Weighted clusters for the spin-1/2 Heisenberg model on the triangle-decorated face-centred cubic lattice, J = (1, 1)

Spins 1/2 sit on the infinite face-centred cubic lattice with an extra site joined to both ends of every bond. Its 3D cell has seven sites (A, B1 to B6), and A(1,0,0) is A shifted by (1,0,0) cells. Each cell's 18 bonds form two symmetry classes:
class 1, J₁ = 1: A–A(1,0,0), A–A(0,1,0), A–A(0,0,1), A–A(1,−1,0), A–A(1,0,1), A–A(0,1,1) (original bonds, making a connected net)
class 2, J₂ = 1: A–B1, A–B1(0,−1,−1), A–B2, A–B2(0,−1,0), A–B3, A–B3(−1,0,−1), A–B4, A–B4(−1,1,0), A–B5, A–B5(0,0,1), A–B6, A–B6(1,0,0) (making a connected net)
H = Σ J Sᵢ·Sⱼ counts each bond once, with ħ = 1. Bound the ground-state energy per site, e.

Bounds are rounded outwards (lower ones down, upper ones up). Gaps and percentages come from the printed numbers.

Let c₁, c₂ be the means of ⟨S·S⟩ over each class. Then e = (6/7)c₁ + (12/7)c₂. Adding angular momenta shows c₁ + 2c₂ ≥ −3/4 on a triangle (A, B1, A(0,1,1)). Multiplying by 6/7 gives e ≥ −0.6429.

Any state bounds e from above. These repeat a unit along the given cell vectors, perhaps with commuting or disjoint gates on top, so that interval arithmetic can evaluate them on the infinite lattice.
optimized unit | repeated by | e ≤
28 unentangled spins | (1,1,1) (1,−1,1) (1,−1,−1) | −0.3188
28 spins with 72 commuting gates exp(−iθSᶻSᶻ), one a bond, in local axes | (1,1,1) (1,−1,1) (1,−1,−1) | −0.3680
one 16-site and twelve 1-site clusters | (1,1,1) (1,0,2) (1,−1,−1) | −0.3395
one 14-site cluster joined by two 4-site gates | (1,0,0) (1,−1,1) (0,1,1) | −0.3557

For Anderson's cluster bound, spread one cell's total couplings, 6 for c₁ and 12 for c₂, over the matching terms in a cluster, to make an operator W. Averaged over its symmetry copies, ⟨W⟩ = 7e in the ground state, so e ≥ λ/7 for its lowest eigenvalue λ. The weights can be tuned, and other terms added with weights that cancel over equivalent places, since neither changes that average. These are six of 50 clusters tried with tuned weights, each the best trade-off of bound and simplicity in its size range, except III, picked as a weaker contrast:
I, A with three of its 24 neighbours: A, B6, A(−1,0,0), B6(1,0,0)
II, a class-2 bond with six of its 23 neighbours: A, B1, A(0,1,1), B1(0,−1,−1), B6, B6(1,0,0), A(1,0,0), A(−1,0,0)
III, a class-1 square with four of its 70 neighbours: A, A(1,0,0), A(1,1,1), A(0,1,1), B1, B1(1,0,0), B6(1,0,0), B6(1,1,1)
IV, a class-1 tetrahedron with six of its 66 neighbours: A, A(1,0,0), A(0,1,0), A(0,0,−1), B2, B5, B1(0,0,−1), B3(0,0,−1), B4(0,1,0), B6(1,0,0)
V, a class-2 bond with eleven of its 23 neighbours: A, B1, A(0,1,1), B1(0,−1,−1), A(0,−1,−1), A(1,0,0), A(−1,0,0), A(0,1,0), A(0,0,1), A(−1,1,0), A(1,0,1), B6, B6(1,0,0)
VI, a class-2 bond with 14 of its 23 neighbours: A, B1, A(0,1,1), B1(0,−1,−1), B6, B6(1,0,0), A(1,0,0), A(−1,0,0), A(0,1,0), A(0,0,1), A(−1,1,0), A(1,0,1), A(0,−1,0), A(0,0,−1), A(1,−1,0), A(−1,0,−1)

The table has certified lower bounds on e, with the number of free weights in brackets. The gap is from a row's best bound to the best trial state's energy, relative to that energy's magnitude, 0.3680.
cluster | sites | bonds by class | equal weights | tuned weights | added pair terms | added four-site terms | gap | seconds
I | 4 | 1+3 | −0.8903 | −0.6429 (2) | none free | none free | 75% | 0.1
II | 8 | 3+7 | −0.7389 | −0.5615 (5) | −0.5534 (10) | −0.5486 (62) | 49% | 0.5
III | 8 | 4+8 | −0.6429 | none free | none free | none free | 75% | 0.1
IV | 10 | 6+12 | −0.5693 | none free | none free | none free | 55% | <0.1
V | 13 | 18+8 | −0.8593 | −0.5437 (11) | −0.5437 (25) | not run | 48% | 3
VI | 16 | 31+7 | −0.9140 | −0.5608 (13) | −0.5521 (33) | not run | 50% | 84
On V, tuned weights close 64% of the gap from −0.8593 and added pair terms none. The 8 sites of II beat the 10 of IV by 0.0207.

Number the sites of V from 1 to 13. Each row's terms share its weight evenly.
for | terms | equal weight | mean in a ground state of that W | tuned weight
c₁ | 1–3 | 1/3 | 0.201 | 1.504
c₁ | 1–5 | 1/3 | 0.164 | 1.499
c₁ | 1–6, 1–7 | 2/3 | 0.175 | 2.997
c₁ | 1–8, 1–9, 1–10, 1–11 | 4/3 | −0.137 | 0
c₁ | 3–8, 3–9, 3–10, 3–11 | 4/3 | −0.130 | 0
c₁ | 6–8, 6–11, 7–9, 7–10 | 4/3 | −0.206 | 0
c₁ | 8–10, 9–11 | 2/3 | −0.265 | 0
c₂ | 1–2 | 1.5 | −0.325 | 2.176
c₂ | 1–4 | 1.5 | −0.219 | 2.173
c₂ | 1–12, 1–13 | 3 | −0.281 | 4.347
c₂ | 2–3 | 1.5 | −0.597 | 0.829
c₂ | 4–5 | 1.5 | −0.690 | 0.825
c₂ | 6–13, 7–12 | 3 | −0.619 | 1.65
Equal weights let c₂ be −0.690 on 4–5 but −0.219 on the equivalent 1–4. Tuning gives these two terms the weights 0.83 and 2.2, and both means become −0.310 in a mixture of the tuned W's lowest states. For total Sᶻ = 1/2, 3/2, 5/2, 7/2, 9/2, W's lowest levels are −3.8057, −3.8057, −3.8057, −3.8054, −3.8054, and no other sector goes below the least of them. With these rounded weights, interval Cholesky factorization proves W ≥ −3.8058, so e ≥ −0.5437.

So −0.5437 ≤ e ≤ −0.3680, which is 0.0492 to 0.2249 below the unentangled state's −0.3188.
uncertified mean | optimum of cluster V | best trial state | difference × coefficient in e
c₁ | −0.0151 | −0.0743 | −0.0507
c₂ | −0.3096 | −0.1775 | 0.2265
The last column adds up to 0.1758, which differs from cluster V's gap of 0.1757 owing to rounding.

Retuning cluster V, without added terms, at other values of J₂ gives these bounds, beside its uncertified means:
J₂ | e ≥ | c₁ | c₂
0.25 | −0.2169 | −0.15 | −0.20
0.5 | −0.3129 | −0.13 | −0.24
0.75 | −0.4205 | −0.09 | −0.27
1.25 | −0.6826 | 0.04 | −0.33
1.5 | −0.8283 | 0.07 | −0.34
2 | −1.1297 | 0.11 | −0.36
Used as a trial state at another J₂, the original ground state has energy e + ((12/7)c₂)(J₂ − 1), which can't be below that row's bound. Since e ≤ −0.3680, J₂ = 2 gives c₂ ≥ (−1.1297 + 0.3680)/(12/7) ≥ −0.445 and J₂ = 0.25 gives c₂ ≤ (−0.2169 + 0.3680)/(−9/7) ≤ −0.117.